Sums of squares for the quantum Ashkin–Teller chain

Each cell n ∈ ℤ has two spins ½, with Pauli matrices (Xₙ, Yₙ, Zₙ) and (X′ₙ, Y′ₙ, Z′ₙ), and

H = Σₙ [−XₙXₙ₊₁ − X′ₙX′ₙ₊₁ − Zₙ − Z′ₙ + 0.75 (XₙX′ₙXₙ₊₁X′ₙ₊₁ + ZₙZ′ₙ)].

Bound the ground-state energy per cell, e, by writing H as a constant plus squares.

Bounds are rounded outwards (lower ones down, upper ones up), but values after ≈ are rounded to the nearest. Gaps come from the printed numbers.

Term by term, e ≥ −5.5. Anticommuting terms do better: (−X₁X₂ − Z₁)² = 2, (−Z′₁ + 0.75X₁X′₁X₂X′₂)² = 1.5625 and (−X′₁X′₂ + 0.75Z₁Z′₁)² = 1.5625, so e ≥ −√2 − 1.25 − 1.25 ≥ −3.915.

A square A†A has a nonnegative mean, and a Pauli string's lies in [−1, 1]. Write ≃ for equality once summed over translates.
A = 4 − 3Z₁ − 3Z′₁ + 2X₁X′₁X₂X′₂ has A†A = 38 − 24Z₁ − 24Z′₁ + 18Z₁Z′₁ + 16X₁X′₁X₂X′₂.
The summand of H is then ≃ (1/24) A†A − 19/12 − X₁X₂ − X′₁X′₂ + (1/12) X₁X′₁X₂X′₂, so e ≥ −19/12 − 1 − 1 − 1/12 = −11/3 ≈ −3.6667.

A better choice:
B = 11 + 2Z′₁ − 11X₁X₂ − 9iY₁X₂ − 9X′₁X′₂ − 6iY′₁X′₂ + 2X₁Z′₁X₂ + 6iY₁Z′₁X₂ has B†B = 484 − 222Z₁ − 216Z′₁ + 168Z₁Z′₁ − 234X₁X₂ − 222X′₁X′₂ + 174X₁X′₁X₂X′₂.
C = Z′₁ − 2X₁X₂ − 2iY₁X₂ + X₁Z′₁X₂ + iY₁Z′₁X₂ has C†C = 11 − 10Z₁ − 8Z′₁ + 8Z₁Z′₁ + 2X₁X₂ − 4X₁Z′₁X₂.
The summand of H is then ≃ (1/232) B†B + (3/928) C†C − 1969/928 − (5/464) Z₁ − (5/116) Z′₁ + (1/464) X₁X₂ − (5/116) X′₁X′₂ + (3/232) X₁Z′₁X₂, so e ≥ −2073/928 ≈ −2.2338, after subtracting the sizes of the leftover strings.

A better choice:
D = 11 − 5Z₁ + Z₁Z′₁ − 10X₁X₂ − 5X′₁X′₂ + 6X₁X′₁X₂X′₂ has D†D = 308 − 110Z₁ − 10Z′₁ + 22Z₁Z′₁ − 280X₁X₂ − 230X′₁X′₂ + 50Z₁X′₁X′₂ + 232X₁X′₁X₂X′₂ − 12Y₁Y′₁X₂X′₂.
E = 9 − 4Z₁ − 8Z′₁ + 5Z₁Z′₁ − 4X′₁X′₂ + X₁X′₁X₂X′₂ has E†E = 203 − 152Z₁ − 184Z′₁ + 154Z₁Z′₁ − 8X₁X₂ − 72X′₁X′₂ + 32Z₁X′₁X′₂ + 18X₁X′₁X₂X′₂ − 10Y₁Y′₁X₂X′₂.
F = 11Z₁ − 6Z₁Z′₁ − 11X′₁X′₂ + 6X₁X′₁X₂X′₂ has F†F = 314 − 132Z′₁ − 132X₁X₂ − 242Z₁X′₁X′₂ + 72Y₁Y′₁X₂X′₂.
The summand of H is then ≃ 0.0029 D†D + 0.00446 E†E + 0.00115 F†F − 2.15968 − 0.00308 Z₁ + 0.00144 Z′₁ − 0.00064 Z₁Z′₁ − 0.00052 X₁X₂ − 0.01188 X′₁X′₂ − 0.00942 Z₁X′₁X′₂ − 0.00308 X₁X′₁X₂X′₂ − 0.0034 Y₁Y′₁X₂X′₂, so e ≥ −2.19314, after subtracting the sizes of the leftover strings.

Matrix-product states of bond dimension χ give e ≤ −2.051 (χ = 2), −2.069 (χ = 4) and −2.070 (χ = 8 to 32). From its unrounded means, the best has ⟨D†D⟩ = 10.8, ⟨E†E⟩ = 6.9 and ⟨F†F⟩ = 36. With their weights these contribute 0.031 + 0.031 + 0.041 = 0.103 to its excess of about 0.123 over −2.19314, and the leftover strings the rest. The best product state found has −2.0156, which puts the correlation energy at about 0.0544. Gaps to −2.070 below are fractions of that.

A semidefinite program finds the best squares built from all strings, of limited length, in a window of sites (ordered 1, 1′, 2, …), with leftover terms of H bounded by their size:

most factors | most sites spanned | window | strings | e ≥ | gap | time
1 | 1 | 4 | 13 | −3.894 | 34× | 0.01 s
1 | 1 | 12 | 37 | −3.828 | 32× | 0.01 s
2 | 2 | 4 | 40 | −2.280 | 386% | 0.01 s
2 | 2 | 10 | 112 | −2.227 | 289% | 0.05 s
2 | 3 | 6 | 100 | −2.144 | 136% | 0.04 s
3 | 3 | 4 | 112 | −2.177 | 197% | 0.03 s
3 | 3 | 6 | 208 | −2.120 | 92% | 0.2 s
2 | 3 | 10 | 184 | −2.138 | 125% | 0.2 s
3 | 3 | 8 | 304 | −2.106 | 66% | 1 s
3 | 4 | 6 | 397 | −2.120 | 92% | 0.5 s
4 | 4 | 6 | 640 | −2.120 | 92% | 2 s

So −2.106 ≤ e ≤ −2.070. The lower bound comes from the row (3, 3, 8), by a separate certificate that is not printed.

uncertified mean | best row's optimum | trial state
XₙXₙ₊₁ | 0.612 | 0.602
X′ₙX′ₙ₊₁ | 0.612 | 0.590
Zₙ | 0.605 | 0.590
Z′ₙ | 0.605 | 0.602
XₙX′ₙXₙ₊₁X′ₙ₊₁ | 0.207 | 0.208
ZₙZ′ₙ | 0.232 | 0.208
ZₙX′ₙX′ₙ₊₁ | 0.539 | 0.523
YₙY′ₙXₙ₊₁X′ₙ₊₁ | 0.130 | 0.101